The lowest σ level of charges 5 and −2 at R = 0.13, by local energies

In atomic units and in the 3D continuum, one electron has h = −∇²/2 − 5/r₁ + 2/r₂, with the two centres fixed 0.13 apart. Bound its lowest energy E.

Final and intermediate bounds are rounded outwards (lower ones down, upper ones up), with their coefficients and those of P rounded in the safe direction. Gaps come from the printed bounds.

1. One centre. Dropping 2/r₂ leaves an atom: E ≥ −5²/2 = −12.5.

2. Separation. Put ξ = (r₁ + r₂)/0.13, η = (r₂ − r₁)/0.13, x = (1 − η)/2 and ψ = (ξ + c)^σ·e^(βη − pξ)P(x), with σ = 0.39/(2p) − 1. Then hψ/ψ + 2p²/0.13² = (GP/P − f)/(2r₁r₂), where y = 1/(ξ + c),
f = σ[2pc + σ + 1 − 2(p(c² − 1) + cσ)y + (σ − 1)(c² − 1)y²] and GP = x(1 − x)(4(p² − β²)P + 4βP′ − P″) + (1 − 2x)((2β − 0.91)P − P′).
By Barta's inequality, P > 0 and GP ≥ P·max f prove that h is at least −2p²/R², with R the distance between the centres. P comes from the power series, and a polynomial is nonnegative on [0, 1] if its coefficients' running sums are.
At p = 0.24, σ = 0.39/0.48 − 1 = −0.1875, and c = 1.2 gives f ≤ −0.260 − 0.044y + 0.098y² ≤ −0.259 for 0 < y ≤ 1/2.2.
With β = 0.375, P = 1 has GP + 0.259P = 0.099 − 0.0121x + 0.3321x², with running sums 0.099, 0.0869, 0.419.
So E ≥ −2·0.24²/0.13² = −1152/169 ≥ −6.8166.
At p = 0.2119, σ = 0.39/0.4238 − 1 ≈ −0.079755, and c = 1.09 gives f ≤ −0.11023 − 0.00750y + 0.01620y² ≤ −0.11010 for 0 < y ≤ 1/2.09.
With β = 0.225, P = 1 − 0.35x has GP + 0.11010P = 0.0001 + 0.00457144x + 0.023906306x² − 0.008012746x³, with running sums 0.0001, 0.00467144, 0.028577746, 0.020565.
So E ≥ −2·0.2119²/0.13² = −5.3138.
At p = 0.2109, σ = 0.39/0.4218 − 1 ≈ −0.075391, and c = 1.084 gives f ≤ −0.10417 − 0.00675y + 0.01420y² ≤ −0.10413 for 0 < y ≤ 1/2.084.
With β = 0.2, P = 1 − 0.406x + 0.016x² has GP + 0.10413P = 0.00013 + 0.00189846x + 0.00059725256x² − 0.00171976872x³ − 0.00028664384x⁴, with running sums 0.00013, 0.00202846, 0.00262571256, 0.00090594384, 0.0006193.
So E ≥ −2·0.2109²/0.13² ≥ −5.2638.

3. A trial state. Take e^(−0.22ξ)Y with Y = 1 + 0.45η + 0.07η². The volume element is (ξ² − η²)dξ dη. So for charges Z₁ and Z₂ and a decay rate w in ξ, ⟨h⟩ = 2⟨w²(ξ² − 1) + (1 − η²)Y′²/Y² − R(Z₁ + Z₂)ξ − R(Z₁ − Z₂)η⟩/(R²⟨ξ² − η²⟩), with separate averages over ξ and η. The weight e^(−0.44ξ) on ξ > 1 gives ⟨ξ⟩ = 36/11 and ⟨ξ²⟩ = 1921/121. Also
Y² = 1 + 0.9η + 0.3425η² + 0.063η³ + 0.0049η⁴ and (1 − η²)Y′² = 0.2025 + 0.126η − 0.1829η² − 0.126η³ − 0.0196η⁴.
The weight Y² has mean 20909/18750 on |η| < 1, and gives ⟨η⟩ = 23445/83636, ⟨η²⟩ = 15095/41818 and ⟨(1 − η²)Y′²/Y²⟩ = 10321/83636. So
⟨h⟩ ≈ 2(0.22²·14.876 + 0.123404 − 0.39·3.27273 − 0.91·0.280322)/(0.13²(15.8760 − 0.360969)), and ⟨h⟩ ≤ −5.2482.

Result: −5.2638 ≤ E ≤ −5.2482. Relative to the trial state's total binding, 5.2482, the gaps are 138% (one centre), 29.9% (P of degree 0), 1.2% (P of degree 1) and 0.30% (P of degree 2). Numerical separation gives −5.2520 (uncertified), 0.0118 above the lower bound and 0.0038 below the upper. At p = 0.2109, the best functions of ξ and η would have max f ≈ −0.104793 and min GP/P ≈ −0.103292 (uncertified), where the proof has −0.10413 for both.
With the centres' own energy −10/0.13, the total lies between −82.1869 and −82.1712, at least 69.6712 below the separated limit −25/2.

Second case. One electron has h = −∇²/2 − 5/r₁ + 2/r₂, with the two centres fixed 0.23 apart.

1. One centre. As in the last case.

2. Separation. Put ξ = (r₁ + r₂)/0.23, η = (r₂ − r₁)/0.23, x = (1 − η)/2 and ψ = (ξ + c)^σ·e^(βη − pξ)P(x), with σ = 0.69/(2p) − 1. Then hψ/ψ + 2p²/0.23² = (GP/P − f)/(2r₁r₂), where y = 1/(ξ + c),
f = σ[2pc + σ + 1 − 2(p(c² − 1) + cσ)y + (σ − 1)(c² − 1)y²] and GP = x(1 − x)(4(p² − β²)P + 4βP′ − P″) + (1 − 2x)((2β − 1.61)P − P′).
At p = 0.46, σ = 0.69/0.92 − 1 = −0.25, and c = 1.2 gives f ≤ −0.463 − 0.048y + 0.138y² ≤ −0.456 for 0 < y ≤ 1/2.2.
With β = 0.6, P = 1 has GP + 0.456P = 0.046 + 0.2264x + 0.5936x², with running sums 0.046, 0.2724, 0.866.
So E ≥ −2·0.46²/0.23² = −8.
At p = 0.415, σ = 0.69/0.83 − 1 ≈ −0.16867, and c = 1.13 gives f ≤ −0.2984 − 0.0255y + 0.0546y² ≤ −0.2983 for 0 < y ≤ 1/2.13.
With β = 0.4, P = 1 − 0.512x has GP + 0.2983P = 0.0003 + 0.0876904x − 0.0841768x² + 0.0250368x³, with running sums 0.0003, 0.0879904, 0.0038136, 0.0288504.
So E ≥ −2·0.415²/0.23² = −6889/1058 ≥ −6.5114.
At p = 0.4106, σ = 0.69/0.8212 − 1 ≈ −0.15977, and c = 1.124 gives f ≤ −0.28170 − 0.02282y + 0.04881y² ≤ −0.28162 for 0 < y ≤ 1/2.124.
With β = 0.4, P = 1 − 0.5284x + 0.0078x² has GP + 0.28162P = 0.00002 + 0.000125432x + 0.004540383904x² + 0.006104893728x³ − 0.000268081632x⁴, with running sums 0.00002, 0.000145432, 0.004685815904, 0.010790709632, 0.010522628.
So E ≥ −2·0.4106²/0.23² ≥ −6.3741.

3. A trial state. Take e^(−0.45ξ)Y with Y = 1 + 0.78η + 0.23η². The weight e^(−0.9ξ) on ξ > 1 gives ⟨ξ⟩ = 19/9 and ⟨ξ²⟩ = 461/81. Also
Y² = 1 + 1.56η + 1.0684η² + 0.3588η³ + 0.0529η⁴ and (1 − η²)Y′² = 0.6084 + 0.7176η − 0.3968η² − 0.7176η³ − 0.2116η⁴.
The weight Y² has mean about 1.3667133 on |η| < 1, and gives ⟨η⟩ ≈ 0.432980, ⟨η²⟩ ≈ 0.405769 and ⟨(1 − η²)Y′²/Y²⟩ ≈ 0.317414. So
⟨h⟩ ≈ 2(0.45²·4.69136 + 0.317414 − 0.69·2.11111 − 1.61·0.432980)/(0.23²(5.69136 − 0.405769)), and ⟨h⟩ ≤ −6.3399.

Result: −6.3741 ≤ E ≤ −6.3399. Relative to the trial state's total binding, 6.3399, the gaps are 97.2% (one centre), 26.2% (P of degree 0), 2.7% (P of degree 1) and 0.54% (P of degree 2). Numerical separation gives −6.3481 (uncertified). At p = 0.4106, the best functions of ξ and η would have max f ≈ −0.283487 and min GP/P ≈ −0.279846 (uncertified), where the proof has −0.28162 for both.
With the centres' own energy −10/0.23, the total lies between −49.8524 and −49.8181, at least 37.3181 below the separated limit −25/2.

Third case. One electron has h = −∇²/2 − 5/r₁ + 2/r₂, with the two centres fixed 0.38 apart.

1. One centre. As in the last case.

2. Separation. Put ξ = (r₁ + r₂)/0.38, η = (r₂ − r₁)/0.38, x = (1 − η)/2 and ψ = (ξ + c)^σ·e^(βη − pξ)P(x), with σ = 1.14/(2p) − 1. Then hψ/ψ + 2p²/0.38² = (GP/P − f)/(2r₁r₂), where y = 1/(ξ + c),
f = σ[2pc + σ + 1 − 2(p(c² − 1) + cσ)y + (σ − 1)(c² − 1)y²] and GP = x(1 − x)(4(p² − β²)P + 4βP′ − P″) + (1 − 2x)((2β − 2.66)P − P′).
At p = 0.82, σ = 1.14/1.64 − 1 ≈ −0.30488, and c = 1.14 gives f ≤ −0.781 − 0.062y + 0.120y² ≤ −0.781 for 0 < y ≤ 1/2.14.
With β = 1, P = 1 has GP + 0.781P = 0.121 + 0.0096x + 1.3104x², with running sums 0.121, 0.1306, 1.441.
So E ≥ −2·0.82²/0.38² = −3362/361 ≥ −9.3131.
At p = 0.79, σ = 1.14/1.58 − 1 ≈ −0.27848, and c = 1.14 gives f ≤ −0.702 − 0.044y + 0.107y² ≤ −0.699 for 0 < y ≤ 1/2.14.
With β = 0.8, P = 1 − 0.4x has GP + 0.699P = 0.039 + 0.1208x + 0.52104x² − 0.02544x³, with running sums 0.039, 0.1598, 0.68084, 0.6554.
So E ≥ −2·0.79²/0.38² = −6241/722 ≥ −8.6441.
At p = 0.757, σ = 1.14/1.514 − 1 ≈ −0.24703, and c = 1.124 gives f ≤ −0.6063 − 0.0386y + 0.0812y² ≤ −0.6063 for 0 < y ≤ 1/2.124.
With β = 0.7, P = 1 − 0.654x + 0.035x² has GP + 0.6063P = 0.0003 + 0.0005158x + 0.016788316x² + 0.121083044x³ − 0.01162686x⁴, with running sums 0.0003, 0.0008158, 0.017604116, 0.13868716, 0.1270603.
So E ≥ −2·0.757²/0.38² ≥ −7.9370.
At p = 0.7549, σ = 1.14/1.5098 − 1 ≈ −0.24493, and c = 1.124 gives f ≤ −0.60059 − 0.03746y + 0.08032y² ≤ −0.60042 for 0 < y ≤ 1/2.124.
With β = 0.7, P = 1 − 0.66x + 0.026x² − 0.007x³ has GP + 0.60042P = 0.00042 + 0.00281884x + 0.0018874936x² + 0.00091134344x³ + 0.03061663068x⁴ + 0.00223647228x⁵, with running sums 0.00042, 0.00323884, 0.0051263336, 0.00603767704, 0.03665430772, 0.03889078.
So E ≥ −2·0.7549²/0.38² ≥ −7.8930.
At p = 0.7541, σ = 1.14/1.5082 − 1 ≈ −0.24413, and c = 1.1234 gives f ≤ −0.59816 − 0.03743y + 0.07959y² ≤ −0.59813 for 0 < y ≤ 1/2.1234.
With β = 0.7, P = 1 − 0.6619x + 0.0239x² − 0.0085x³ − 0.0016x⁴ − 0.0004x⁵ has GP + 0.59813P = 0.00003 + 0.000038993x + 0.000307820844x² + 0.000012688192x³ + 0.000923773424x⁴ − 0.001276048044x⁵ + 0.004969600688x⁶ + 0.000125866896x⁷, with running sums 0.00003, 0.000068993, 0.000376813844, 0.000389502036, 0.00131327546, 0.000037227416, 0.005006828104, 0.005132695.
So E ≥ −2·0.7541²/0.38² ≥ −7.8763.

3. A trial state. Take e^(−0.83ξ)Y with Y = 1 + 1.3η + 0.6η². The weight e^(−1.66ξ) on ξ > 1 gives ⟨ξ⟩ = 133/83 and ⟨ξ²⟩ = 20189/6889. Also
Y² = 1 + 2.6η + 2.89η² + 1.56η³ + 0.36η⁴ and (1 − η²)Y′² = 1.69 + 3.12η − 0.25η² − 3.12η³ − 1.44η⁴.
The weight Y² has mean 3053/1500 on |η| < 1, and gives ⟨η⟩ = 1768/3053, ⟨η²⟩ = 10109/21371 and ⟨(1 − η²)Y′²/Y²⟩ = 46/71. So
⟨h⟩ ≈ 2(0.83²·1.93061 + 0.647887 − 1.14·1.60241 − 2.66·0.579103)/(0.38²(2.93061 − 0.473024)), and ⟨h⟩ ≤ −7.8296.

Result: −7.8763 ≤ E ≤ −7.8296. Relative to the trial state's total binding, 7.8296, the gaps are 59.7% (one centre), 18.9% (P of degree 0), 10.4% (P of degree 1), 1.4% (P of degree 2), 0.81% (P of degree 3) and 0.60% (P of degree 5). Numerical separation gives −7.8616 (uncertified). At p = 0.7541, the best functions of ξ and η would have max f ≈ −0.600519 and min GP/P ≈ −0.597910 (uncertified), where the proof has −0.59813 for both.
With the centres' own energy −10/0.38, the total lies between −34.1921 and −34.1453, at least 21.6453 below the separated limit −25/2.